Thermal correlation of the spin-½ XY ferromagnet in a field on the edge-decorated diamond lattice at T = 6

The infinite edge-decorated diamond lattice has sites A to F in each cell (x,y,z). The bonds are A–B, A–F(0,0,−1), B–C, B–D, B–E(−1,0,0), C–F(0,−1,0), D–F, E–F and their translates, where a bare letter means cell 0. Each site has Pauli matrices X, Y, Z, and H is the sum of −XᵢXⱼ − YᵢYⱼ over bonds and −2 Zᵢ over sites. Bound ⟨X₁X₂⟩, where spin 1 is on A and spin 2 is on B, in any equilibrium state at temperature T = 6 that has all of H's symmetries.

Bounds are rounded outwards (lower ones down, upper ones up), unless marked "about". Gaps come from the printed numbers.

In equilibrium no local operator a can lower the free energy, which gives the energy–entropy balance ⟨a†[H,a]⟩/T ≥ ⟨a†a⟩ ln(⟨a†a⟩/⟨aa†⟩). The right side is convex, and so at least its tangent (1 + t)⟨a†a⟩ − c⟨aa†⟩ whenever c ≥ eᵗ.

Number the nearby sites 3 = F(0,0,−1), 4 = C, 5 = D, 6 = E(−1,0,0). Then [H, X₁] = 2iZ₁Y₂ + 2iZ₁Y₃ − 4iY₁ and [H, Z₁] = 2iY₁X₂ − 2iX₁Y₂ + 2iY₁X₃ − 2iX₁Y₃, and so on. Symmetry, with complex conjugation, reduces the averages needed below to m₁ = ⟨X₁X₂⟩, m₂ = ⟨Z₁Z₂⟩, m₃ = ⟨X₁X₄⟩ and m₄ = ⟨X₂X₃⟩. Each inequality is scaled to whole numbers.

For a lower bound:
a = Z₂ has ⟨a†a⟩ = 1, ⟨aa†⟩ = 1 and ⟨a†[H,a]⟩ = 16m₁, and with t = 0, c = 1 gives m₁ ≥ 0.
So m₁ ≥ 0.

For an upper bound:
a = X₁X₂ + Y₁Y₂ + Z₁Z₂ has ⟨a†a⟩ = 3 − 4m₁ − 2m₂, ⟨aa†⟩ = 3 − 4m₁ − 2m₂ and ⟨a†[H,a]⟩ = 32m₁ − 24m₃ − 8m₄, and with t = 0, c = 1 gives 4m₁ − 3m₃ − m₄ ≥ 0.
a = X₂ + X₁Z₂ + iY₁ + iZ₁Y₂ has ⟨a†a⟩ = 4 − 4m₂, ⟨aa†⟩ = 4 + 4m₂ and ⟨a†[H,a]⟩ = 16m₁, and with t = 1/8, c = 17/15 gives 1 + 80m₁ + 271m₂ ≥ 0.
a = Z₂ + iX₁Y₂ − iY₁X₂ − Z₁ has ⟨a†a⟩ = 4 + 8m₁ − 4m₂, ⟨aa†⟩ = 4 − 8m₁ − 4m₂ and ⟨a†[H,a]⟩ = 16 + 64m₁ − 16m₂ + 24m₃ + 8m₄, and with t = 1, c = 11/4 gives 17 − 82m₁ − 17m₂ + 12m₃ + 4m₄ ≥ 0.
Added with weights 62, 1, 16, these make 273 − 984m₁ − m₂ + 6m₃ + 2m₄ ≥ 0. As no m exceeds 1 in size, m₁ ≤ 47/164, about 0.287.

Imposing this for every a on k connected sites, at 12 equally spaced t up to ±1.375, with stationarity and positive density matrices on k + 1 sites, is a semidefinite program. Gaps are relative to the last interval's midpoint, 0.157.
k | shapes of k sites | unknown averages | m₁ ≥ | m₁ ≤ | gap | time
1 | 2 | 4 | −0.001 | 1.000 | 638% | 0.09 s
2 | 1 | 14 | 0.083 | 0.266 | 117% | 0.1 s
3 | 2 | 42 | 0.110 | 0.203 | 59% | 2 s

At k = 3, the range is [−0.620, 0.620] without the balance inequalities, [0.106, 0.426] with only the negative t, [0.087, 0.203] with only the positive t, and [0.108, 0.208] with four t up to ±1.125. Leaving out stationarity gives [0.110, 0.205]. At other temperatures, with the t spaced to suit, it is [0.038, 0.045] at T = 24, [0.070, 0.094] at T = 12, [0.134, 0.380] at T = 3 and [0.113, 0.536] at T = 3/2.